Two-electron density-matrix bounds for FSO with S–F at 2 Å, (5e, 5o)

The model geometry is Cs, with these bond lengths in Å: S–O 1.47; S–F 1.63. Angle: F–S–O 109°. From there S–F is set to 2 Å, the pieces moving rigidly. H is the Coulomb Hamiltonian of 5 electrons in the 5 natural orbitals of a ²A″ CASSCF/def2-SVP solution, with 14 inner orbitals (11 a′, 3 a″) kept full. This finite model is defined by its integrals in double precision, and its lower bounds say nothing about the continuum.

Orbitals (Cs labels; main atomic weights; outer means beyond the valence shells):
1 (a′): mixed; O 2p 65%, S 3p 29%
2 (a′): σ(S–F); F 2p 69%, S 3p 19%
3 (a″): π*(S–O); S 3p 56%, O 2p 43%
4 (a′): σ*(S–F); S 3p 53%, F 2p 27%
5 (a′): partly outer

The determinant Φ with occupations |22100⟩ and unpaired spins up lies at −571.4200 hartree. E is H's lowest doublet eigenvalue, in millihartree (mEh) from there, and −E will be called the correlation energy. How closely does each positivity condition bound E, and what does it forbid?

Energy bounds are rounded outwards (lower ones down, upper ones up). The gaps and percentages that follow come from the printed numbers, and are rounded up where marked ≤ and down where marked ≥.

⟨H⟩ is linear in the one- and two-electron density matrices (the moments), so its minimum under conditions that every state obeys is a lower bound, here certified in interval arithmetic. The minimizing moments are called the optimum. With annihilators a, occupations n = a†a and their total N, ⟨B†B⟩ ≥ 0 for any linear combination B of monomials aa (D), a†a† (Q) or a†a (G). For aaa (T1) or a†aa (T2), the three-electron terms cancel in ⟨B†B + BB†⟩ ≥ 0. With S_z = S = 1/2, the sum rules are ⟨X(N↑ − 3)⟩ = ⟨X(N↓ − 2)⟩ = ⟨XS₊⟩ = 0 for X = 1 or a†a. They fix 3 ↑↑, 6 ↑↓ and 1 ↓↓ electron pairs, and 1, 6 and 3 hole pairs. The 273 distinct moments fill blocks of these sizes.
operators | A′ | A″
D, Q, ΔS_z = 0 | 17 | 8
D, Q, ΔS_z = ±1 | 6 | 4
G, ΔS_z = 0 | 34 | 16
G, ΔS_z = ±1 | 17 | 8
T1, ΔS_z = ±1/2 | 28 | 22
T1, ΔS_z = ±3/2 | 4 | 6
T2, ΔS_z = ±1/2 | 104 | 71
T2, ΔS_z = ±3/2 | 28 | 22

H couples Φ by V = 197 mEh to a function with occupations |20120⟩ that lies Δ = 793 above it, so those two alone reach about Δ/2 − √(V² + Δ²/4) = −46. Full CI (35 ²A″ functions) gives a state Ψ with the leading weights |22100⟩ 0.934, |20120⟩ 0.051, |02111⟩ 0.0041, |02102⟩ 0.0034, |21110⟩ 0.0022, |02120⟩ 0.0017 and occupations 1.979, 1.891, 1.000, 0.115, 0.015. Ψ proves E ≤ −68.1488 and is numerically exact, so a lower bound's gap to that is its own slack. Among cheaper upper bounds, CISD (26 functions) gives −67.00 and CISDT (34 functions) gives −67.31, with excitations counted by orbital occupations.

In the ladder, Pauli caps each spin orbital at one electron. An eigenvalue is the least value of a condition's mean square over B with coefficients of norm 1, and the last column has those below −10⁻⁵ of the next two conditions, at each optimum.
conditions | E ≥ | gap | gap over −E | seconds | eigenvalues
D | −1909 | 1840.8512 | 2701% | 0.02 | Q −1.5, G −3.8
D+Pauli | −1261 | 1192.8512 | 1750% | 0.02 | Q −1.0, G −2.7
DQ | −79.18 | 11.0312 | 16% | 0.03 | G −0.040, T1 −0.029
DG | −69.444 | 1.2952 | 1.9% | 0.05 | Q −0.028, T1 −0.028
DQG | −68.394 | 0.2452 | 0.36% | 0.07 | T1 −0.00066, T2 −0.0013
DQG+T1 | −68.1643 | 0.0155 | 0.023% | 0.1 | T2 −0.00005
DQG+T2 | −68.1489 | 0.0001 | ≤ 0.00015% | 0.5 | –
DQG+T1+T2 | −68.1489 | 0.0001 | ≤ 0.00015% | 0.6 | –

D alone lets orbital 1 [mixed] hold 2.23 electrons, and Pauli closes 35% of the D gap.

The D+Pauli optimum violates Q, for example on orbital 1 [mixed]. For B = a†₁↑a†₁↓, B†B = (1−n₁↑)(1−n₁↓) = 1 − n₁↑ − n₁↓ + n₁↑n₁↓ has the mean 0.010 in Ψ, but −0.557 in that optimum. In all, Q closes 99.1% of the D+Pauli gap. Imposing this inequality alone gives E ≥ −1135, or 11% of the gain from Q.

The DQ optimum violates G, for example on orbital 4 [σ*(S–F)]. For B = a†₄↑a₄↓, B†B = (1−n₄↑)n₄↓ = n₄↓ − n₄↑n₄↓ has the mean 0.004 in Ψ, but −0.013 in that optimum. In all, G closes 98% of the DQ gap. Imposing this inequality alone gives E ≥ −78.39, or 7.3% of the gain from G.

The DG optimum violates Q, for example on orbitals 1 [mixed], 2 [σ(S–F)] and 4 [σ*(S–F)]. Take B₁ = a†₄↑a†₄↓, B₂ = a†₂↑a†₂↓ and B₃ = a†₁↑a†₁↓.
rounded mean of | Ψ | DG
B₁†B₁ = (1−n₄↑)(1−n₄↓) = 1 − n₄↑ − n₄↓ + n₄↑n₄↓ | 0.938 | 0.934
B₂†B₂ = (1−n₂↑)(1−n₂↓) = 1 − n₂↑ − n₂↓ + n₂↑n₂↓ | 0.052 | 0.050
B₃†B₃ = (1−n₁↑)(1−n₁↓) = 1 − n₁↑ − n₁↓ + n₁↑n₁↓ | 0.010 | 0.009
B₁†B₂ = a₄↓a₄↑a†₂↑a†₂↓ = a†₂↑a†₂↓a₄↓a₄↑ | −0.219 | −0.222
B₁†B₃ = a₄↓a₄↑a†₁↑a†₁↓ = a†₁↑a†₁↓a₄↓a₄↑ | −0.040 | −0.062
B₂†B₃ = a₂↓a₂↑a†₁↑a†₁↓ = a†₁↑a†₁↓a₂↓a₂↑ | 0.008 | −0.012
For B = B₁ + 3B₂ + 3B₃, the last column gives ⟨B†B⟩ = 0.934 + 9×0.050 + 9×0.009 − 6×0.222 − 6×0.062 − 18×0.012 = −0.455, against 0.086 in Ψ. In all, Q closes 81% of the DG gap. Imposing this 3×3 block alone gives E ≥ −68.966, or 46% of the gain from Q. All of Q on these 3 orbitals gives E ≥ −68.824, or 59% of that gain.

The DQG optimum violates T1, for example on orbitals 1 [mixed] and 3 [π*(S–O)]. For B = a₃↓a₃↑a₁↓ (braces are anticommutators), {B†, B} = n₁↓n₃↑n₃↓ + (1−n₁↓)(1−n₃↑)(1−n₃↓) = 1 − n₁↓ − n₃↑ − n₃↓ + n₁↓n₃↑ + n₁↓n₃↓ + n₃↑n₃↓ has the rounded mean 0.0000 in Ψ, but −0.0004 in that optimum. In all, T1 closes 94% of the DQG gap. Imposing this inequality alone gives E ≥ −68.383, or 4.8% of the gain from T1. All of T1 on these 2 orbitals gives E ≥ −68.383, or 4.8% of that gain.

The DQG optimum violates T2, for example on orbitals 3 [π*(S–O)], 4 [σ*(S–F)] and 5 [partly outer]. Take B₁ = a†₅↓a₃↓a₃↑ and B₂ = a†₄↓a₃↓a₃↑.
rounded mean of | Ψ | DQG
{B₁†, B₁} = n₃↑n₃↓(1−n₅↓) + (1−n₃↑)(1−n₃↓)n₅↓ = n₅↓ + n₃↑n₃↓ − n₃↑n₅↓ − n₃↓n₅↓ | 0.00000 | −0.00003
{B₂†, B₂} = n₃↑n₃↓(1−n₄↓) + (1−n₃↑)(1−n₃↓)n₄↓ | 0.00000 | −0.00006
{B₁†, B₂} = −[n₃↑n₃↓ − (1−n₃↑)(1−n₃↓)]a†₄↓a₅↓ = (1 − n₃↑ − n₃↓)a†₄↓a₅↓ | 0.00000 | 0.00035
The last column's −0.00006 for B₂ is already impossible, and the cross term makes it worse. For B = B₁ − B₂, ⟨B†B + BB†⟩ = −0.00003 − 0.00006 − 2×0.00035 = −0.00079, against 0.00000 in Ψ. In all, T2 closes 99.96% of the DQG gap. Imposing this 2×2 block alone gives E ≥ −68.375, or 7.8% of the gain from T2. All of T2 on these 3 orbitals gives E ≥ −68.371, or 9.4% of that gain.

T2 closes 99.4% of the DQG+T1 gap. Its eigenvalue −0.00005 at that optimum belongs to B = 0.62 a†₄↑a₃↓a₂↓ + 0.57 a†₅↑a₃↓a₂↓ − 0.38 a†₄↑a₃↓a₁↓ + 0.21 a†₄↑a₄↓a₃↓ + 0.19 a†₅↑a₃↓a₁↓ + …

The optima's moments, here and above, are uncertified. In this selection, n with no arrow counts both spins, and S is an orbital's spin.
rounded mean of | Ψ | DQG+T1+T2 | DQG+T1 | DQG | DQ
n₁ | 1.979 | 1.979 | 1.979 | 1.978 | 1.969
n₂ | 1.891 | 1.891 | 1.891 | 1.890 | 1.883
n₃ | 1.000 | 1.000 | 1.000 | 1.000 | 1.010
n₄ | 0.115 | 0.115 | 0.115 | 0.116 | 0.117
n₅ | 0.015 | 0.015 | 0.015 | 0.015 | 0.021
a†₄↑a†₄↓a₂↓a₂↑ | −0.219 | −0.219 | −0.219 | −0.220 | −0.226
a†₅↑a†₅↓a₁↓a₁↑ | −0.061 | −0.061 | −0.061 | −0.063 | −0.094
a†₄↑a†₄↓a₁↓a₁↑ | −0.040 | −0.040 | −0.040 | −0.043 | −0.053
S₄·S₅ | −0.005 | −0.005 | −0.005 | −0.004 | −0.004

So −68.1489 ≤ E ≤ −68.1488. CISD provably holds at least 67.00/68.394 ≥ 97.9% of the correlation energy by DQG, and 67.00/68.1489 ≥ 98.3% by DQG+T1+T2.